Bounds on the charge dispersion of a superconducting island with Josephson energy −20 cos φ − 5 cos 6φ

A superconducting island has H = 4(n − g)² + V in units of its charging energy e²/2C, with V = −20 cos φ − 5 cos 6φ. The phase φ has period 2π, and n = −i d/dφ counts Cooper pairs, with no cut-off. The offset charge is g. Bound the charge dispersion, Δ, which is the ground energy at g = ½ minus that at g = 0.

Bounds, including derived ones, are rounded outwards (lower ones down, upper ones up). The relative width of Δ's interval comes from the printed numbers.

Gauging g away makes ψ periodic at g = 0 and antiperiodic at g = ½. Let E₀ be the lowest periodic level, and E₊ and E₋ the lowest even and odd antiperiodic ones, so that Δ = min(E₊, E₋) − E₀. In z = cos φ, V = −160z⁶ + 240z⁴ − 90z² − 20z + 5. Each of these states has the sign of a known function G, so μₜ = ∫zᵗ Gψ dφ are moments of a positive measure (Handy and Bessis). Write (H − E)Gh = GR, with primes for d/dz. Then ∫GRψ = 0 for h = zᵗ is their recursion, and their Hankel minors are nonnegative.
For E₀, with G = 1 and μ₀ = 1:
  R = (4z² − 4)h″ + 4zh′ + (−160z⁶ + 240z⁴ − 90z² − 20z + 5 − E)h
  −160μₜ₊₆ + 240μₜ₊₄ − 90μₜ₊₂ − 20μₜ₊₁ + [(4t² + 5) − E]μₜ − 4t(t − 1)μₜ₋₂ = 0
  μ₆ = (5 − E − 20μ₁ − 90μ₂ + 240μ₄)/160
  μ₇ = (9μ₁ − Eμ₁ − 20μ₂ − 90μ₃ + 240μ₅)/160
  μ₈ = (−1 − 3E − 60μ₁ − 228μ₂ − 2Eμ₂ − 40μ₃ + 540μ₄)/320
  μ₄μ₆ − μ₅² = (5μ₄ − Eμ₄ − 20μ₁μ₄ − 90μ₂μ₄ + 240μ₄² − 160μ₅²)/160 ≥ 0
For E₊, with G = cos(φ/2) and μ₀ = 1:
  R = (4z² − 4)h″ + (8z − 4)h′ + (−160z⁶ + 240z⁴ − 90z² − 20z + 6 − E)h
  −160μₜ₊₆ + 240μₜ₊₄ − 90μₜ₊₂ − 20μₜ₊₁ + [2(2t² + 2t + 3) − E]μₜ − 4tμₜ₋₁ − 4t(t − 1)μₜ₋₂ = 0
  μ₆ = (6 − E − 20μ₁ − 90μ₂ + 240μ₄)/160
  μ₇ = (−4 + 14μ₁ − Eμ₁ − 20μ₂ − 90μ₃ + 240μ₅)/160
  μ₈ = (2 − 3E − 76μ₁ − 210μ₂ − 2Eμ₂ − 40μ₃ + 540μ₄)/320
  μ₄μ₆ − μ₅² = (6μ₄ − Eμ₄ − 20μ₁μ₄ − 90μ₂μ₄ + 240μ₄² − 160μ₅²)/160 ≥ 0
For E₋, with G = sin(φ/2) and μ₀ = 1:
  R = (4z² − 4)h″ + (8z + 4)h′ + (−160z⁶ + 240z⁴ − 90z² − 20z + 6 − E)h
  −160μₜ₊₆ + 240μₜ₊₄ − 90μₜ₊₂ − 20μₜ₊₁ + [2(2t² + 2t + 3) − E]μₜ + 4tμₜ₋₁ − 4t(t − 1)μₜ₋₂ = 0
  μ₆ = (6 − E − 20μ₁ − 90μ₂ + 240μ₄)/160
  μ₇ = (4 + 14μ₁ − Eμ₁ − 20μ₂ − 90μ₃ + 240μ₅)/160
  μ₈ = (2 − 3E − 44μ₁ − 210μ₂ − 2Eμ₂ − 40μ₃ + 540μ₄)/320
  μ₄μ₆ − μ₅² = (6μ₄ − Eμ₄ − 20μ₁μ₄ − 90μ₂μ₄ + 240μ₄² − 160μ₅²)/160 ≥ 0

An h with R > 0 contradicts this, and so excludes E. For G = 1 and E = −11,
  h = −z⁶ + z⁴ − 0.4z³ − 0.7z² − z
  h′ = −6z⁵ + 4z³ − 1.2z² − 1.4z − 1
  h″ = −30z⁴ + 12z² − 2.4z − 1.4
  R = 160z¹² − 400z¹⁰ + 64z⁹ + 442z⁸ + 84z⁷ − 418z⁶ − 224z⁵ + 271z⁴ + 83.2z³ − 50.4z² − 10.4z + 5.6
R is positive for −1 < z < 1, with minimum 0.20 at z ≈ 0.920. Here h changes sign at z = 0. Kept only where h < 0, so that hR < 0, the test function is a trial state of energy below E, so E₀ < −11.
For G = cos(φ/2) and E = −15,
  h = z⁶ − z⁵ − 0.24z³ + 0.65z² + 0.02z + 0.275
  h′ = 6z⁵ − 5z⁴ − 0.72z² + 1.3z + 0.02
  h″ = 30z⁴ − 20z³ − 1.44z + 1.3
  R = −160z¹² + 160z¹¹ + 240z¹⁰ − 201.6z⁹ − 194z⁸ + 9.2z⁷ + 321z⁶ − 138.6z⁵ − 87.7z⁴ + 48.64z³ + 6.98z² − 4.36z + 0.495
R is positive for −1 < z < 1, with minimum 0.019 at z ≈ 0.779. As h > 0 too, the local energy E + R/h exceeds E, and E₊ > −15 (Barta).
The table has the best bounds found as more moments are used, each with an exactly checked h. Diagonalization guides the search for E.

moments up to | E₀ | E₊ | E₋ | Δ | seconds
z⁶ | [−25.1, 22.7] | [−24.1, 23.8] | [−24.2, 23.7] | ≤ 48.8 | 0.1
z⁸ | [−19.5, −8.5] | [−19.2, −8.7] | [−9.1, 3.6] | ≤ 10.8 | 0.1
z¹⁰ | [−18.8, −9.0] | [−17.8, −9.4] | [−7.2, 1.1] | ≤ 9.4 | 0.2
z¹² | [−15.3, −12.1] | [−14.8, −12.9] | [−5.1, −0.05] | ≤ 2.4 | 0.2
z¹⁶ | [−14.13, −13.97] | [−14.11, −13.98] | [−2.448, −2.356] | ≤ 0.15 | 0.3
z²⁰ | [−14.0498, −14.0476] | [−14.0490, −14.0476] | [−2.3993, −2.3982] | ≤ 0.0022 | 0.5
z²⁴ | [−14.04880, −14.04868] | [−14.048348, −14.048298] | [−2.39882, −2.39864] | [0.000332, 0.000502] | 0.6
z²⁸ | [−14.0487430, −14.0487417] | [−14.04832452, −14.04832365] | [−2.39872543, −2.39872484] | [0.00041718, 0.00041935] | 1
z³² | [−14.048742361, −14.048742353] | [−14.048324096, −14.048324091] | [−2.398725132, −2.398725127] | [0.000418257, 0.000418270] | 2

The last interval for Δ has a width of 3.1×10⁻⁵ times its midpoint. At g = ½ the ground state is even about φ = 0 in this gauge, and the first excitation energy lies in [11.649598959, 11.649598969].

The same method gives Δ as the capacitance is scaled, with V and the unit of energy kept. The factors 2 and 3 were not tried, as diagonalization gives too small a Δ there.

factor | Δ
0.5 | [0.019859, 0.019872]
1 | [0.000418257, 0.000418270]